Band bottom of a simple cubic array of antidots with space group P4̄3m

A particle in the infinite continuum has H = −∇²/(4π²) + V. The cell is spanned by perpendicular vectors of length 1. With centres in fractional coordinates, V = 8 in balls of radius 0.21 centred at (0.3, 0.3, 0.7), (0.3, 0.7, 0.3), (0.7, 0.3, 0.3) and (0.7, 0.7, 0.7); and V = 0 elsewhere. Bound its least energy E₀.

Bounds are rounded outwards (lower ones down, upper ones up), and each term in a sum's upper bound is rounded up. Percentage widths come from the printed numbers.

The balls fill f = 4×(4π/3)×0.21³ ≈ 0.15517 of the cell. So ⟨V⟩ ≈ 1.24136, its variance is σ² ≈ 8.390, and 0 ≤ E₀ ≤ 1.242. Wave vectors are listed in the reciprocal basis, so exp(2πi G·r) is periodic for integers G = (h, j, l), and |G|² = h² + j² + l². The ground state is periodic, and every wave but the constant has kinetic energy t = |G|² ≥ 1. Temple's bound fails, since 1 doesn't exceed ⟨V⟩. Capping all those t at 1 lowers H to 1 + V minus the projector on the constant. So E is a lower bound if 1 + V − E is positive, with harmonic mean at least 1. At E = 0.14 that mean is 1/(0.15517/8.86 + 0.84483/0.86) ≈ 1.0001.

The Fourier coefficients are V(G) = V f F S, where F = 3(sin x − x cos x)/x³ at x = 2π|G| × radius, and S is the mean of exp(−2πi G·r) over the centres. Let w sum |V(G)|² over a set of equivalent G, so that by Parseval the w total σ². Off the constant, H ≥ t, so by the Schur complement any E below 1 with Σ w/(t − E) ≤ ⟨V⟩ − E is a lower bound. Try E = −0.646, with F and w calculated from unrounded values:

G | count | t | x | F | S | w | w/(t + 0.646) ≤
(1, 0, 0) | 6 | 1 | 1.32 | 0.836 | −0.309 | 0.6176 | 0.3753
(1, 1, 0) | 12 | 2 | 1.87 | 0.692 | 0.095 | 0.0808 | 0.0306
(1, 1, 1) | 8 | 3 | 2.29 | 0.566 | −0.030 − 0.860i | 2.9284 | 0.8032
(2, 0, 0) | 6 | 4 | 2.64 | 0.456 | −0.809 | 1.2591 | 0.2711
(2, 1, 0) | 24 | 5 | 2.95 | 0.361 | 0.25 | 0.3005 | 0.0533
(2, 1, 1) | 24 | 6 | 3.23 | 0.278 | −0.077 + 0.532i | 0.8249 | 0.1242
(2, 2, 0) | 12 | 8 | 3.73 | 0.147 | 0.655 | 0.171 | 0.0198
(3, 0, 0) | 6 | 9 | 3.96 | 0.096 | 0.809 | 0.0555 | 0.0058
(2, 2, 1) | 24 | 9 | 3.96 | 0.096 | −0.202 − 0.329i | 0.0505 | 0.0053

The remaining 2.102, or 25% of σ², has t ≥ 10 and adds at most 0.1975. The total, 1.8861, is under ⟨V⟩ − E ≥ 1.8873, so E₀ ≥ −0.646, which is worse than 0.14, and even than min V.

Now keep all waves below t = Λ, and write [g] for a function's matrix in them. Schur's bound subtracts ([V²] − [V]²)/(Λ − E) from [V]. Capping the kinetic energy at Λ replaces [V] by [1/(Λ + V − E)]⁻¹ − Λ + E, since a positive g is at least [1/g]⁻¹. Either way, E is a lower bound if t plus that matrix has no eigenvalue below E.

waves | Λ | Ritz (upper) | Schur | capped | width/(⟨V⟩ − E₀) | time
1 | 1 | 1.25 | −1.78 | 0.14 | 135% | 4 ms
19 | 3 | 0.78 | −0.85 | 0.31 | 57% | 5 ms
57 | 6 | 0.441 | 0.290 | 0.366 | 9.1% | 12 ms
147 | 11 | 0.437 | 0.360 | 0.390 | 5.7% | 65 ms
389 | 21 | 0.425 | 0.402 | 0.406 | 2.3% | 0.6 s
1021 | 40 | 0.4212 | 0.4124 | 0.4133 | 0.96% | 12 s

So 0.4133 ≤ E₀ ≤ 0.4212. The table's percentages take ⟨V⟩ − E₀ as 0.82016. From 147 waves on, the width falls about as Λ^−1.4. The Ritz state has kinetic energy 0.27, and 1.8% of its weight in the balls, which fill 16%.

Second-order perturbation theory has Σw/t ≈ 0.6176 + 0.0404 + 0.9761 + 0.3148 + 0.0601 + 0.1375 + 0.0214 + 0.0062 + 0.0056, plus at most 0.2102. Its energy, in [−1.149, −0.938], is provably too low.

At other strengths:

V scaled by | ⟨V⟩ | capped, one wave | E₀ from 389 waves
−1 | −1.241 | −7.174 | [−4.74, −4.62]
0.25 | 0.310 | 0.107 | [0.2079, 0.2109]
1 | 1.241 | 0.140 | [0.406, 0.425]
4 | 4.965 | 0.151 | [0.542, 0.606]